Magnetization steps of spins 1/2 on a triangulated polyhedron with 16 vertices

All 16 sites have spin s = 1/2. H = Σ J Sᵢ·Sⱼ over 42 bonds:
J = 1 on the path 1–2–…–16, 1–3, 1–7, 1–8, 2–6, 2–7, 3–5, 3–6, 3–8, 4–8, 4–12, 4–13, 5–11, 5–12, 6–10, 6–11, 7–9, 7–10, 8–13, 9–13, 9–15, 10–15, 11–15, 11–16, 12–14, 12–16, 13–15, 14–16
Bound the lowest energy E(S) of each total spin. With M the total Sᶻ, which M are provably the ground state's in H − hM?

Bounds on E(S) are rounded outwards (lower ones down, upper ones up), and the largest ε is rounded up. Gaps, steps and percentages come from the printed numbers.

The polarized state has E(8) = 42×0.25 = 10.5. A magnon Σ uᵢS⁻ᵢ lowers this by ε if εuᵢ = Σⱼ J sⱼ(uᵢ − uⱼ). Here Σⱼ J sⱼ is 2 on {1,2,14,16}, 3 on {3,6,7,8,11,12,13,15} and 2.5 on {4,5,9,10}, which leads to ε(ε − 3)³(ε − 4)(ε² − 5ε + 3)(ε² − 5ε + 5)(ε² − 5ε + 11/2)(ε² − 6ε + 17/2)(ε³ − 8ε² + 20ε − 31/2) = 0. The largest ε is the top root of ε² − 5ε + 3, just under 4.3028. Magnons are bosons whose hard cores and SᶻSᶻ repulsion (J > 0) only raise the energy, so E(8 − k) ≥ 10.5 − 4.3028k, and ε is the saturation field.

For S = 4, split H − 4.1M into solvable pieces and their symmetry images, whose minima add up to a lower bound. S(A) sums the spins on the sites A, and a ⊗ b → c gives the sizes of two spins and of their sum. M′ is a piece's own M:
  0.8 S₁·S₂ − 0.8M′ is least at 1/2 ⊗ 1/2 → 0: 0.8×(−0.75) − 0.8×0 = −0.6; likewise S₁₄·S₁₆
  0.4 S₄·S₅ − 0.4M′ is least at 1/2 ⊗ 1/2 → 0: 0.4×(−0.75) − 0.4×0 = −0.3; likewise S₉·S₁₀
  0.2 S₃·S(1,2,4) − 0.4M′ is least at 1/2 ⊗ 3/2 → 1: 0.2×(−1.25) − 0.4×1 = −0.65 [8 images]
  0.05 S(1,2,3)² − 0.15M′ is least at spin 1/2: 0.05×0.75 − 0.15×(1/2) = −0.0375; likewise S(1,2,7)², S(12,14,16)² and S(14,15,16)²
  0.25 S(1,3,8)² − 0.7M′ is least at spin 1/2: 0.25×0.75 − 0.7×(1/2) = −0.1625 [8 images]
  0.15 S(3,4,5)² − 0.45M′ is least at spin 1/2: 0.15×0.75 − 0.45×(1/2) = −0.1125; likewise S(4,5,12)², S(7,9,10)² and S(9,10,15)²
  0.25 S(3,4,8)² − 0.65M′ is least at spin 1/2: 0.25×0.75 − 0.65×(1/2) = −0.1375 [8 images]
  0.25 S(4,8,13)² − 0.7M′ is least at spin 1/2: 0.25×0.75 − 0.7×(1/2) = −0.1625; likewise S(5,6,11)², S(6,10,11)² and S(8,9,13)²
Bonds in several pieces get their full J: 0.8 + 2×0.1 = 1 on 1–2; 0.5 + 2×0.2 + 0.1 = 1 on 1–3; 2×0.5 = 1 on 1–8, 3–6, 4–8, 6–11; 0.5 + 0.3 + 0.2 = 1 on 3–4; 0.4 + 2×0.3 = 1 on 4–5 (and bonds equivalent by symmetry). The pieces' fields total 0.8 + 2×0.7 + 4×0.4 + 2×0.15 = 4.1 on 1, 2, 14, 16; 2×0.7 + 2×0.65 + 0.45 + 2×0.4 + 0.15 = 4.1 on 3, 7, 12, 15; 0.7 + 2×0.65 + 2×0.45 + 3×0.4 = 4.1 on 4, 5, 9, 10; 4×0.7 + 2×0.65 = 4.1 on 6, 8, 11, 13. Subtract the squares' s(s+1) terms, 13.05. The sum is −2×0.6 − 2×0.3 − 8×0.65 − 4×0.0375 − 8×0.1625 − 4×0.1125 − 8×0.1375 − 4×0.1625 − 13.05 = −23.7, so at M = S, E(S) ≥ −23.7 + 4.1S.

A moment bound minimizes ⟨H⟩ requiring only ⟨O†O⟩ ≥ 0 for spin polynomials O of a given degree, and that S² acts as S(S+1) in the moments used. From degree 2 it also uses two facts about a sector's lowest state: ⟨[H, Sᵢ·Sⱼ×Sₖ]⟩ = 0, and ⟨[O, [H, O]]⟩ ≥ 0 for O = Σ c Sᵢ·Sⱼ. At S = 4 the sizes are 26 (<0.1 s) and 814 (2 s) moments. Certified bounds on E(S), with the pieces retuned for each S:
S | multiplets | magnons ≥ | pieces ≥ | degree 1 ≥ | degree 2 ≥ | trial ≤
7 | 15 | 6.197 | 6.014 | −3.588 | 6.147 | 6.198
6 | 104 | 1.894 | 1.529 | −6.929 | 2.086 | 2.244
5 | 440 | −2.409 | −2.885 | −9.527 | −1.333 | −1.034
4 | 1260 | −6.712 | −7.270 | −11.490 | −4.127 | −3.937
3 | 2548 | −11.014 | −9.750 | −12.941 | −6.148 | −5.749
2 | 3640 | −15.317 | −10.500 | −13.927 | −7.531 | −6.996
1 | 3432 | −19.620 | −10.500 | −14.475 | −8.401 | −7.869
0 | 1430 | −23.923 | −10.500 | −14.542 | −8.738 | −8.417

Relative to the spectrum's width, about 10.5 + 8.417 = 18.917, the worst gaps to the trial energies are 82% for magnons (at S = 0), 21% for pieces (at S = 3), 52% for degree 1 (at S = 7) and 2.8% for degree 2 (at S = 2).

M = S is lowest wherever its trial energy − hS is below the lower bound − hS′ of every other spin S′. That proves these steps below saturation:
  M = 0 between h = 0 and −8.401 + 8.417 = 0.016
  M = 4 between h = −3.937 + 6.148 = 2.211 and −1.333 + 3.937 = 2.604
  M = 5 between h = −1.034 + 4.127 = 3.093 and 2.086 + 1.034 = 3.12
  M = 6 between h = 2.244 + 1.333 = 3.577 and 6.197 − 2.244 = 3.953
  M = 7 between h = 6.198 − 2.086 = 4.112 and 10.5 − 6.198 = 4.302
The widest of these, at 1/2 of the full M, spans 9.1% of the saturation field. The table leaves M = 1, 2 and 3 undecided.